Sum-rule bounds on the frontier π polarizability of indolizine

Indolizine, C₈H₇N, has the SMILES c1ccn2cccc2c1, whose order numbers its heavy atoms. It is held planar, with these (y, z) in Å: C1 (−0.73, −2.09), C2 (0.70, −2.07), C3 (1.37, −0.88), N4 (0.67, 0.31), C5 (1.14, 1.60), C6 (0.04, 2.45), C7 (−1.13, 1.67), C8 (−0.75, 0.33), C9 (−1.43, −0.92). Hydrogens lie on the outer bisectors, with C–H = 1.09 Å. Ĥ is the Coulomb Hamiltonian of 8 of its 10 valence π electrons (54 electrons in all are frozen) in 8 orbitals: π₂² π₃² π₄² π₅² of Hartree–Fock (RHF) in 6-31G, and the 4 virtual π combinations closest to the STO-3G space. Its rounded integrals define a finite-basis problem, not the continuum one. Energies are in Eh, with totals counted from E(RHF) = −361.302 Eh. The Fock levels are π₂ −0.446, π₃ −0.411 (20% each on C7 and C9), π₄ −0.313 (31% on C6), π₅ −0.254 (24% each on C5 and C7), π₆ 0.196 (27% each on C3 and C9), π₇ 0.237, π₈ 0.362 (35% on C6) and π₉ 0.437. Percentages are uncertified weights of orbitals on atoms and, below, of vectors in excitations i → a of the RHF determinant (only the largest are listed).

ψ is the lowest of 1764 ¹A′ states (in Cs). An excited state n, at ω above it, has strength s = |⟨n|Z|ψ⟩|², where Z sums the electrons' coordinates. Bound α_zz = 2Σs/ω, and likewise α_yy, in atomic units, from the sums m_k = Σsωᵏ, which are expectation values in ψ, and a sharp floor under ω. Bounds are rounded outwards. Widths are taken from the printed bounds; other table entries, intermediate steps and diagnostics use unrounded values.

Z takes ψ into 1763 excited ¹A′ states, as 32% π₅ → π₇, 18% π₄ → π₆ and 14% π₅ → π₆. The lowest (30% π₅ → π₆) has ω ≥ Δ = 0.230. Both ψ and Δ come from an untimed diagonalization, and are then verified. The sums are m₀ = 9.17290, m₁ = 3.62056, m₂ = 1.50160 and m₃ = 0.676379. Putting every ω at Δ gives Unsöld's α_zz ≤ 2m₀/Δ = 18.346/0.230 ≈ 79.8. The mean is a₁ = m₁/m₀ = 0.39470, so by convexity α_zz ≥ 18.346/0.39470 ≈ 46.4. With the variance b₁² = m₂/m₀ − a₁² ≈ 0.00791, the worst case is a 2×2 matrix with elements a₁, b₁ and a* that has one level at Δ. That needs a* = 0.230 + 0.00791/(0.39470 − 0.230) ≈ 0.2780, so α_zz ≤ 18.346/(0.39470 − 0.00791/0.2780) ≈ 50.1. From m₃ the true element is a₂ ≈ 0.7586, and 18.346/(0.39470 − 0.00791/0.7586) ≈ 47.74 is a lower bound again. In general the sums through m_2k fix k Lanczos steps, and α_zz = 2m₀/(a₁ − b₁²/(a₂ − b₂²/…)). As the derivatives of 1/ω alternate in sign, this is too low when cut off after a_k (Gauss), and too high when closed by the a* that puts a pole at Δ (Radau):
k | a_k | b_k | a* | α_zz ≥ | ≤ | width/middle
1 | 0.3947 | 0.08894 | 0.2780 | 46.4 | 50.1 | 7.7%
2 | 0.7586 | 0.3161 | 0.4379 | 47.74 | 48.31 | 1.2%
3 | 0.9196 | 0.4309 | 0.6154 | 47.95 | 48.10 | 0.31%
4 | 1.307 | 0.5585 | 0.6812 | 48.007 | 48.044 | 0.077%
5 | 1.440 | 0.7010 | 0.8775 | 48.019 | 48.032 | 0.027%

The 5 steps take 15 ms. At k = 2, Gauss puts the rounded strengths 8.707 at 0.374 and 0.466 at 0.779, and Radau 0.742 at 0.230, 8.268 at 0.398 and 0.162 at 0.963. The uncertified spectrum's main lines are 3.94 at 0.353 (39% π₅ → π₇), 1.69 at 0.393 (16% π₄ → π₇) and 0.840 at 0.399 (20% π₄ → π₇). Radau's pole at Δ gives 13% of its bound, but the real level only 0.43% of α_zz. The upper side has 50% of the unrounded slack. The oscillator strengths sum to 2m₁ = 7.24, against 8 active electrons.

Y takes ψ into 1763 excited ¹A′ states, as 19% π₄ → π₇, 14% π₄ → π₆ and 12% π₅ → π₆. The lowest (30% π₅ → π₆) has ω ≥ Δ = 0.230. Here m₀ = 5.586, so α_yy ≤ 11.17/0.230 ≈ 48.6, and then:
k | a_k | b_k | a* | α_yy ≥ | ≤ | width/middle
1 | 0.4401 | 0.1072 | 0.2847 | 25.3 | 28.0 | 10%
2 | 0.6686 | 0.2980 | 0.4613 | 26.41 | 26.86 | 1.7%
3 | 0.9132 | 0.4150 | 0.6111 | 26.60 | 26.71 | 0.41%
4 | 1.186 | 0.5601 | 0.7757 | 26.642 | 26.674 | 0.12%

By each table's last row, the difference α_zz − α_yy lies in [21.345, 21.390], and its sign is settled at k = 1. At a frequency ν < 0.230, 2/ω becomes 1/(ω − ν) + 1/(ω + ν). At k = 5, the ν² coefficient of α_zz lies in [352.1, 354.7], and α_zz(ν) in:
ν | k = 1 | k = 2 | k = 5
0.069 | [47.9, 52.7] | [49.39, 50.23] | [49.761, 49.789]
0.14 | [53.1, 64.3] | [55.3, 58.0] | [56.19, 56.38]
0.21 | [64.8, 149.7] | [69.2, 96.7] | [72.1, 76.7]